Temple's inequality for the Bose–Hubbard model on two triangles that share a side

The bonds ⟨ij⟩ are 1–2, 1–3, 2–3, 2–4, 3–4. N bosons have H = −Σ t(bᵢ†bⱼ + bⱼ†bᵢ) + Σ U nᵢ(nᵢ − 1)/2. Enclose the lowest eigenvalue E₀ for
  (a) N = 3; t = 1; U = 20
  (b) N = 3; t = 1; U = 1

Bounds on energies and overlaps are rounded outwards (lower ones down, upper ones up). Percentages come from the rounded numbers as printed.

(a) Use the symmetric wavefunction ψ of the N positions, labelled by the sites' occupations. A hop from a site with n bosons then carries a factor n. No off-diagonal element is positive, so by Perron–Frobenius some ground state is nonnegative and has every symmetry. Up to the site permutations (1 4) and (2 3), the amplitudes (with their weights) are ψ₁ on 3000 (2), ψ₂ on 2100 (12), ψ₃ on 2001 (6), ψ₄ on 1200 (12), ψ₅ on 1110 (12), ψ₆ on 1101 (12), ψ₇ on 0300 (2), ψ₈ on 0210 (6). The weight w counts the configurations that share an amplitude, times N!/Π nᵢ!. H is symmetric for the squared norm Σ wψ², and ⟨H⟩ = Σ wψ(Hψ)/Σ wψ². On the amplitudes, H acts as
  (Hψ)₁ = 60ψ₁ − 6ψ₂
  (Hψ)₂ = −ψ₁ + 19ψ₂ − ψ₃ − 2ψ₄ − 2ψ₅
  (Hψ)₃ = −2ψ₂ + 20ψ₃ − 4ψ₆
  (Hψ)₄ = −2ψ₂ + 20ψ₄ − 2ψ₅ − 2ψ₆ − ψ₇ − ψ₈
  (Hψ)₅ = −2ψ₂ − 2ψ₄ − 2ψ₆ − 2ψ₈
  (Hψ)₆ = −2ψ₃ − 2ψ₄ − 2ψ₅ − ψ₆
  (Hψ)₇ = −6ψ₄ + 60ψ₇ − 3ψ₈
  (Hψ)₈ = −2ψ₄ − 4ψ₅ − ψ₇ + 18ψ₈

Delete row and column 6. What is left maps (1, 1, 1, 1, 4, 1, 1) to (54, 7, 18, 8, −6, 51, −1), so none of its levels is below the smallest entry-by-entry ratio of the second vector to the first (Barta). By interlacing, the second level of these equations is at least β = −3/2. Then ⟨(H − E₀)(H − β)⟩ ≥ 0 gives E₀ ≥ ⟨H⟩ − σ²/(β − ⟨H⟩), for a state of variance σ² with ⟨H⟩ < β (Temple), while E₀ ≤ ⟨H⟩.

ψ = (0, 0, 1, 1, 3, 4, 0, 1) has Hψ = (0, −9, 4, 5, −12, −14, −9, 4), and
  ⟨ψ|ψ⟩ = 6 + 12 + 108 + 192 + 6 = 324
  ⟨ψ|Hψ⟩ = 24 + 60 − 432 − 672 + 24 = −996
  ⟨Hψ|Hψ⟩ = 972 + 96 + 300 + 1728 + 2352 + 162 + 96 = 5706
So ⟨H⟩ = −996/324 = −83/27 ≤ −3.0740 and σ² = 5706/324 − (996/324)² ≈ 8.1612. In terms of the three sums, Temple's bound is (β⟨ψ|Hψ⟩ − ⟨Hψ|Hψ⟩)/(β⟨ψ|ψ⟩ − ⟨ψ|Hψ⟩), so E₀ ≥ [−(3/2)·(−996) − 5706]/[−(3/2)·324 + 996] = −702/85 ≥ −8.2589.

ψ = (0, 1, 2, 2, 10, 12, 0, 2) has Hψ = (−6, −7, −10, −8, −34, −40, −18, −8), and
  ⟨ψ|ψ⟩ = 12 + 24 + 48 + 1200 + 1728 + 24 = 3036
  ⟨ψ|Hψ⟩ = −84 − 120 − 192 − 4080 − 5760 − 96 = −10332
  ⟨Hψ|Hψ⟩ = 72 + 588 + 600 + 768 + 13872 + 19200 + 648 + 384 = 36132
So ⟨H⟩ = −10332/3036 = −861/253 ≤ −3.4031 and σ² = 36132/3036 − (10332/3036)² ≈ 0.3197. Then E₀ ≥ [−(3/2)·(−10332) − 36132]/[−(3/2)·3036 + 10332] = −3439/963 ≥ −3.5712. This state's squared overlap with the ground state is at least (β − ⟨H⟩)/(β − E₀) (Eckart), and so by the lower bound at least 0.918.

Hence −3.5712 ≤ E₀ ≤ −3.4031, a gap of 4.9% of the trial energy's depth below the best unsymmetrized configuration (at 0). Numerically (uncertified) E₀ ≈ −3.4116, so the lower bound has 95% of the slack.

(b) Now
  (Hψ)₁ = 3ψ₁ − 6ψ₂
  (Hψ)₂ = −ψ₁ − ψ₃ − 2ψ₄ − 2ψ₅
  (Hψ)₃ = −2ψ₂ + ψ₃ − 4ψ₆
  (Hψ)₄ = −2ψ₂ + ψ₄ − 2ψ₅ − 2ψ₆ − ψ₇ − ψ₈
  (Hψ)₅ = −2ψ₂ − 2ψ₄ − 2ψ₆ − 2ψ₈
  (Hψ)₆ = −2ψ₃ − 2ψ₄ − 2ψ₅ − ψ₆
  (Hψ)₇ = −6ψ₄ + 3ψ₇ − 3ψ₈
  (Hψ)₈ = −2ψ₄ − 4ψ₅ − ψ₇ − ψ₈

Delete row and column 5. What is left maps (3, 3, 4, 4, 4, 5, 4) to (−9, −15, −18, −19, −20, −21, −17), so β = −5.

ψ = (1, 2, 2, 3, 3, 3, 3, 4) has Hψ = (−9, −15, −14, −20, −24, −19, −21, −25), and
  ⟨ψ|ψ⟩ = 2 + 48 + 24 + 108 + 108 + 108 + 18 + 96 = 512
  ⟨ψ|Hψ⟩ = −18 − 360 − 168 − 720 − 864 − 684 − 126 − 600 = −3540
  ⟨Hψ|Hψ⟩ = 162 + 2700 + 1176 + 4800 + 6912 + 4332 + 882 + 3750 = 24714
So ⟨H⟩ = −3540/512 = −885/128 ≤ −6.9140 and σ² = 24714/512 − (3540/512)² ≈ 0.4653. Then E₀ ≥ [−5·(−3540) − 24714]/[−5·512 + 3540] = −501/70 ≥ −7.1572.

ψ = (5, 8, 7, 10, 12, 10, 10, 13) has Hψ = (−33, −56, −49, −73, −82, −68, −69, −91), and
  ⟨ψ|ψ⟩ = 50 + 768 + 294 + 1200 + 1728 + 1200 + 200 + 1014 = 6454
  ⟨ψ|Hψ⟩ = −330 − 5376 − 2058 − 8760 − 11808 − 8160 − 1380 − 7098 = −44970
  ⟨Hψ|Hψ⟩ = 2178 + 37632 + 14406 + 63948 + 80688 + 55488 + 9522 + 49686 = 313548
So ⟨H⟩ = −44970/6454 ≤ −6.9677 and σ² = 313548/6454 − (44970/6454)² ≈ 0.0321. Then E₀ ≥ [−5·(−44970) − 313548]/[−5·6454 + 44970] ≥ −6.9841. This state's squared overlap with the ground state is at least 0.991.

Hence −6.9841 ≤ E₀ ≤ −6.9677, a gap of 0.24% of the trial energy's depth below the best unsymmetrized configuration (at 0). Numerically E₀ ≈ −6.9713, so the lower bound has 78% of the slack.